Ground state of 3 logarithmic charges on the real line beside 1 fixed charge

3 classical unit charges move on the real line, with the pair energy −ln|x − x′|. Each also has the energy U(x) = x²/2 − x − 5 ln|x|, from a displaced harmonic trap and a charge 5 fixed at 0. Find the lowest energy E₀, and how many charges lie on each side of 0.

Bounds, including the cost of any other n, are rounded outwards (lower ones down, upper ones up). Gaps come from the printed bounds.

With the order fixed, and the number n of charges left of 0, every term is convex, so the energy lies above its tangent plane and a stationary point is that sector's minimum. Following Stieltjes, let y = Π(x − x_i). The force on x_i from the other mobile charges is y″/(2y′), and must equal U′ = x − 1 − 5/x. So xy″ + (−2x² + 2x + 10)y′ vanishes at all 3 zeros of y, and is a multiple of y. The leading power fixes the factor as −6x + λ, with λ still free.

Moving −6xy to the left leaves a tridiagonal eigenvalue problem for λ:
1 ↦ 6x
x ↦ 4x² + 2x + 10
x² ↦ 2x³ + 4x² + 22x
x³ ↦ 6x³ + 36x²
The leading minors of λ minus this matrix, by the three-term recursion, are
λ
λ² − 2λ − 60
λ³ − 6λ² − 140λ + 240
λ⁴ − 12λ³ − 176λ² + 1224λ + 2880

The last has 4 real roots. Each gives a y with a different n, as isolating its zeros in interval arithmetic shows, so every sector is covered. Σx and E use the unrounded zeros.
λ | Σx | zeros | n | E, at least
−11.262 | 8.631 | 1.943, 2.849, 3.839 | 0 | −11.129061
−1.908 | 3.954 | −1.961, 2.405, 3.511 | 1 | −10.2855
7.648 | −0.824 | −2.387, −1.484, 3.046 | 2 | −5.5802
17.522 | −5.761 | −2.707, −1.878, −1.176 | 3 | 3.0544
Each sector attains its E, so −11.129061 ≤ E₀ ≤ −11.129060, with n = 0. Any other n costs at least 0.84 more. For n = 0, y ≈ x³ − 8.631x² + 23.93x − 21.25.

Cluster bounds, for comparison. Averaging over all subsets of m charges, E is 6/(m(m − 1)) times the mean energy of a subset in the weaker field tU, with t = (m − 1)/2. The same equation gives a subset's minimum. The last column is the gap per pair, relative to the unit coupling.
m | t | best positions | minimum | factor | lower bound | gap
2 | 1/2 | 2.098, 3.654 | −3.97181 | 3 | −11.916 | 26%